Casimir bounds for spins 3/2 on a triangular bipyramid

All 5 sites have spin s = 3/2. H = Σ J Sᵢ·Sⱼ over 9 bonds:
J = 4 on 1–2, 1–3, 2–3
J = 1 on 1–4, 1–5, 2–4, 2–5, 3–4, 3–5
Bound E₀, the lowest of its 1024 energies, by splitting H into solvable pieces.

Bounds are rounded outwards (lower ones down, upper ones up). Gaps come from the printed bounds.

If H is a sum of pieces, E₀ is at least the sum of their lowest eigenvalues. S(A) sums the spins on the sites A, so S(A)² = Σ s(s+1) + 2Σ Sᵢ·Sⱼ. Two such spins of sizes a and b, coupled to c (written a ⊗ b → c), have S(A)·S(B) = [c(c+1) − a(a+1) − b(b+1)]/2. Images are under the 12 symmetries generated by (2 3), (4 5) and (1 2).

Minimizing each bond, E₀ ≥ −3×4×(3/2)×(3/2 + 1) − 6×(3/2)×(3/2 + 1) = −67.5. That would need S₁·S(2,3,4,5) = −4×3.75 = −15, below its minimum −10.5.

A star is a site with some of its neighbours. A linear program shares the couplings among stars:
  S₁·S(2,3,4) ≥ −(3/2)×(9/2 + 1) = −8.25; likewise S₁·S(2,3,5), S₂·S(1,3,4), S₂·S(1,3,5), S₃·S(1,2,4) and S₃·S(1,2,5)
Pairs in several pieces get their full J: 4×1 = 4 on 1–2 (and pairs equivalent by symmetry). So E₀ ≥ −6×8.25 = −49.5. No weights do better: ⟨Sᵢ·Sⱼ⟩ = −3 on 1–2, 1–3, 2–3; −2.25 on 1–4, 1–5, 2–4, 2–5, 3–4, 3–5 obeys all such inequalities at this energy. But it makes S(1,2,3,4)² = 15 + 2×(−3×3 − 3×2.25) = −16.5, below its minimum 0.

Adding triangles and tetrahedra:
  0.5 S(1,2,3,4)² ≥ 0; likewise S(1,2,3,5)²
  S(1,2,3)² ≥ (1/2)×(3/2) = 0.75
Pairs in several pieces get their full J: 2 + 2×1 = 4 on 1–2 (and pairs equivalent by symmetry). Subtract the squares' s(s+1) terms, 7×3.75 = 26.25. So E₀ ≥ 0.75 − 26.25 = −25.5. Bicliques such as S(1,2)·S(3,4,5) gain nothing.

S(A)², S(B)² and S(A)·S(B) commute, so mixed pieces are solvable too, bonded or not:
  S(4,5)·S(1,2,3) + 2 S(1,2,3)² is least at 3 ⊗ 1/2 → 5/2: (−2) + 2×0.75 = −0.5
Subtract the squares' s(s+1) terms, 6×3.75 = 22.5. So E₀ ≥ −0.5 − 22.5 = −23.

Any state's mean energy bounds E₀ from above. A collinear state with 2, 3 down frustrates 1–4, 1–5, 2–3 and gives −2×9 − 4×2.25 + 2×2.25 + 9 = −13.5. In a coupled state Sᵢ acts as gᵢS(A) (projection theorem), with g = 1 at first. Joining A to B adds the energy K times the product S(A)·S(B), where K = Σ J gᵢgⱼ over the bonds between them:
  Align S(4,5) to 3: g = 1/2.
  S₂ with S₃, 3/2 ⊗ 3/2 → 2: product (6 − 3.75 − 3.75)/2 = −0.75, K = 4, energy −3; g scales by 1/2 and 1/2.
  S₁ with S(2,3), 3/2 ⊗ 2 → 1/2: product (0.75 − 3.75 − 6)/2 = −4.5, K = 2×4×(1/2) = 4, energy −18; g scales by (3.75 − 4.5)/0.75 = −1 and 2.
  S(1,2,3) with S(4,5), 1/2 ⊗ 3 → 5/2: product (8.75 − 0.75 − 12)/2 = −2, K = 2×1×(−1)×(1/2) + 4×1×(1/2) = 1, energy −2.
So E₀ ≤ −3 − 18 − 2 = −23, with S = 5/2.

method | certified E₀ | relative gap to −23.000
9 bonds | ≥ −67.500 | 193%
+ 41 stars | ≥ −49.500 | 115%
+ 9 triangles and tetrahedra | ≥ −25.500 | 11%
+ 13 bicliques | ≥ −25.500 | 11%
1 piece as above | ≥ −23.000 | 0
SDP, ⟨O†O⟩ ≥ 0 for O linear in the spins (3 moments, <0.1 s) | ≥ −24.376 | 6.0%
SDP, O quadratic (14 moments, <0.1 s) | ≥ −23.027 | 0.12%
collinear | ≤ −13.500 | 41%
coupled | ≤ −23.000 | 0

The bounds meet: E₀ = −23 exactly, and the coupled state minimizes every piece of the last split at once.